The monomer–dimer gas on the trilayer square lattice

The infinite trilayer square lattice has sites A, B and C in each cell (r₁,r₂). The bonds are A–A(1,0), A–A(0,1), A–B, B–B(1,0), B–B(0,1), B–C, C–C(1,0), C–C(0,1) and their translates, where a bare letter means cell 0. Dimers cover bonds, no two sharing a site, with activity z = 1. Bound the pressure p = lim (ln Z)/N per site.

Bounds are rounded outwards (lower ones down, upper ones up). Gaps and percentages come from the printed numbers.

By Heilmann–Lieb the matching polynomial's roots are real, with squares x ≤ 4(6 − 1) = 20. So p is the mean of g(x) = ½ ln(1 + x), whose derivatives alternate in sign. By Godsil, ⟨xᵏ⟩ counts closed walks of length 2k on the tree of self-avoiding paths.

From A or C, the paths of 1, 2, … steps number 5, 21, 92, 392, 1684, and the closed walks of 2, 4, … steps 5, 5² + 4×4 + 5 = 46, 5³ + 2×5×21 + 4×4² + 5² + 92 = 516, then 6416 and 85076.
From B, the paths of 1, 2, … steps number 6, 28, 124, 516, 2156, and the closed walks of 2, 4, … steps 6, 6² + 2×4 + 4×5 = 64, 6³ + 2×6×28 + 2×4² + 4×5² + 124 = 808, then 11052 and 158384.
With seven rings of 4 bonds per cell, the mean first departs from that on the tree of all non-reversing paths at k = 4: 7980 − 8×7/3 = 23884/3.

For k = 0, 1, …, the moments mₖ = ⟨xᵏ⟩ begin 1, 16/3, 52, 1840/3, 23884/3, 109512, 1566080, 69078592/3. The means of (20 − x)xᵏ begin 44/3, 164/3, 1280/3, 12916/3, 149144/3, 624160.

A Gauss, Radau or Lobatto rule replaces the spectrum by a few weighted nodes with the same moments up to order K, fixing none, one or both ends of x's range as nodes. The others are the roots of a polynomial that is orthogonal under the weight which vanishes at those ends. The rule integrates a Hermite interpolant of g, whose remainder has one sign, so rules with a node at 0 give lower bounds and the others upper bounds.
K = 1: Lobatto gives (11/15) g(0) + (4/15) g(20), so p ≥ 0.405.
   Gauss gives g(16/3), so p ≤ 0.923.
K = 2: Radau gives (53/117) g(0) + (64/117) g(39/4), so p ≥ 0.649.
   Radau gives (484/537) g(41/11) + (53/537) g(20) ≈ 0.7000 + 0.1502, so p ≤ 0.851.
K = 3: Lobatto gives (613/1600) g(0) + 0.57434 g(320/41) + (319/7500) g(20) ≈ 0 + 0.6247 + 0.0647, so p ≥ 0.689.
   Gauss, from the roots of 53x² − 756x + 1276, gives 0.6738 g(1.956) + 0.3262 g(12.31) ≈ 0.3651 + 0.4222, so p ≤ 0.788.
K = 4: Radau, from the roots of 319x² − 5944x + 21269, gives 0.2894 g(0) + 0.4987 g(4.830) + 0.2119 g(13.80) ≈ 0 + 0.440 + 0.285, so p ≥ 0.725.
   Radau, from the roots of 1839x² − 22399x + 29989, gives 0.6029 g(1.531) + 0.3777 g(10.65) + 0.01938 g(20) ≈ 0.280 + 0.464 + 0.030, so p ≤ 0.774.
K = 5: Lobatto, from the roots of 29989x² − 495446x + 1505079, gives 0.25864 g(0) + 0.47180 g(4.012) + 0.26041 g(12.51) + 0.0091480 g(20) ≈ 0 + 0.380 + 0.339 + 0.014, so p ≥ 0.733.
   Gauss, from the roots of 18467x³ − 425986x² + 2399305x − 1971448, gives 0.4853 g(0.9873) + 0.3690 g(7.331) + 0.1457 g(14.75) ≈ 0.167 + 0.391 + 0.201, so p ≤ 0.759.
K = 6: Radau, from the roots of 492862x³ − 13477343x² + 103318802x − 193183625, gives 0.2106 g(0) + 0.4026 g(2.768) + 0.2805 g(9.221) + 0.1063 g(15.36) ≈ 0 + 0.2670 + 0.3260 + 0.1485, so p ≥ 0.741.
   Radau, from the roots of 5839063x³ − 122538047x² + 610597658x − 425151215, gives 0.44535 g(0.82865) + 0.36543 g(6.3758) + 0.18493 g(13.781) + 0.004290 g(20) ≈ 0.13440 + 0.36510 + 0.24904 + 0.00653, so p ≤ 0.756.

Gaps are relative to the last row's midpoint, p ≈ 0.748, and some odd K are skipped.
K | p ≥ | p ≤ | gap/p
6 | 0.741 | 0.756 | 2.0%
7 | 0.7435 | 0.7511 | 1.0%
8 | 0.7459 | 0.7501 | 0.56%
10 | 0.7472 | 0.7485 | 0.17%
12 | 0.74759 | 0.74802 | 0.057%
These rules and 12 exact moments took 3 s. The Mayer series begins 8/3 − 13 + 920/9 − 5971/6 ≈ −903.3, with growing terms. At K = 8, knowing only x ≤ 40 gives p ≤ 0.7506, and having no ceiling p ≤ 0.7511, which multiply the gap by 1.1 and 1.2.

The covered share of the sites is ρ = ⟨zx/(1 + zx)⟩. Its derivatives in x alternate too, and the rules without the top node are Padé approximants. These are the first few.
ρ ≤ 16z/(3 + 16z) ≤ 0.8422
ρ ≥ 64z/(12 + 117z) ≥ 0.4961
ρ ≤ (848z + 3828z²)/(159 + 2268z + 3828z²) ≤ 0.7476
ρ ≥ (5104z + 45340z²)/(957 + 17832z + 63807z²) ≥ 0.6107
ρ ≤ (295472z + 3934924z² + 5914344z³)/(55401 + 1277958z + 7197915z² + 5914344z³) ≤ 0.7023
K = 12 gives 0.6693 ≤ ρ ≤ 0.6720. The Bethe approximation, which ignores rings, gives p ≈ 0.74663, and that lies 0.13% of p below the lower bound.